Stability against breakup of charges (+5, −1, −1, −1, −2) of masses (1, 1, 1, 1, 1) in a plane

Five point charges move in a continuous plane, with H = Σ pᵢ²/2mᵢ + Σᵢ<ⱼ qᵢqⱼ/rᵢⱼ and ħ = 1. Particles 1 to 5 have charges +5, −1, −1, −1, −2 and masses 1, 1, 1, 1, 1. E is the bottom of the spectrum, at zero total momentum. No exclusion principle is imposed, as if identical particles were bosons or all had different internal states. Labels such as 12 name groups of particles. Is there a bound state, and by how much?

All bounds are rounded outwards (lower ones down, upper ones up). Percentages come from the printed numbers and, except the first trial function's, are rounded down.

By the HVZ theorem the continuum starts at the lowest breakup into two fragments. A trial energy proves binding only against lower bounds on those. A fragment with no attraction counts as 0, and a pair with attraction −g/r and ν = 1/mᵢ + 1/mⱼ has −2g²/ν. Triples are bounded below by a verified local energy (Barta) or by their pairs, and quadruples by a splitting into triples. Upper bounds come from Gaussians or from their own breakups. Rounded outwards:
12, 13, 14: g = 5, ν = 2, energy −25
15: g = 10, ν = 2, energy −100
123, 124, 134: [−46.101, −45.981], at least 83% below its pair 12
125, 135, 145: [−113.511, −113.074], at least 13% below its pair 15
1234: [−63.277, −62.133]
1235, 1245, 1345: [−123.814, −121.833]

The breakups, up to symmetry, are:
fragments | their charges | energy
1235 + 4 | +1, −1 | [−123.814, −121.833]
125 + 34 | +2, −2 | [−113.511, −113.074]
234 + 15 | −3, +3 | −100
1234 + 5 | +2, −2 | [−63.277, −62.133]
123 + 45 | +3, −3 | [−46.101, −45.981]
235 + 14 | −4, +4 | −25
2345 + 1 | −5, +5 | 0
The lowest is 1235 + 4. If the lowest breakup has oppositely charged fragments, their 1/r tail binds them. Here every breakup is of that type. So the system is bound whatever a trial function gives.

A first trial function is exp(−Σ aᵢⱼrᵢⱼ²), with a₁₂ = a₁₃ = a₁₄ = 2.4, a₁₅ = 39 and the rest zero. Its kinetic energy is Σaν ≈ (3 × 2.4 × 2 + 39 × 2) ≈ 92.4. Each ⟨1/r⟩ is √(2π/Ω), where Ω is the pair's resistance in a network of conductances aᵢⱼ: Ω₁₂ = Ω₁₃ = Ω₁₄ = 0.4167, Ω₁₅ = 0.02564, Ω₂₃ = Ω₂₄ = Ω₃₄ = 0.8333, Ω₂₅ = Ω₃₅ = Ω₄₅ = 0.4423. The potential energy is −15 × 3.883 − 10 × 15.65 + 3 × 2.746 + 6 × 3.769 ≈ −183.9. The total, about −91.5, is 26% short of −123.814.

Sums of such Gaussians, symmetrized and with every aᵢⱼ locally optimized as a random search adds terms, under a growing cap on their widths, give in ball arithmetic the upper bounds U. Margins are relative, and rounded down.
Gaussians | U | margin below −123.814 | below −121.833 (no proof) | seconds
1 | −99.1 | −20.0% | −18.7% | 0.06
4 | −123.3 | −0.416% | 1.20% | 0.4
12 | −126.2 | 1.92% | 3.58% | 0.9
35 | −126.719 | 2.34% | 4.01% | 2.0
100 | −126.781 | 2.39% | 4.06% | 7.9
300 | −126.788 | 2.40% | 4.06% | 50

U first passes −123.814 with 12 Gaussians. The system is bound, by at least 2.97. A separate splitting of H into triples gives E ≥ −131.26, so the binding energy is at most 9.43.

In the last trial state (⟨1/r⟩ is rounded so as to raise the energy, and ⟨r⟩ is uncertified):
pairs | qᵢqⱼ | ⟨1/r⟩ | ⟨r⟩ | ⟨r⟩ of the pair alone
12, 13, 14 | −5 | 7.0676 | 0.306 | 0.200
15 | −10 | 19.474 | 0.104 | 0.100
23, 24, 34 | +1 | 3.9438 | 0.437 | –
25, 35, 45 | +2 | 5.8927 | 0.318 | –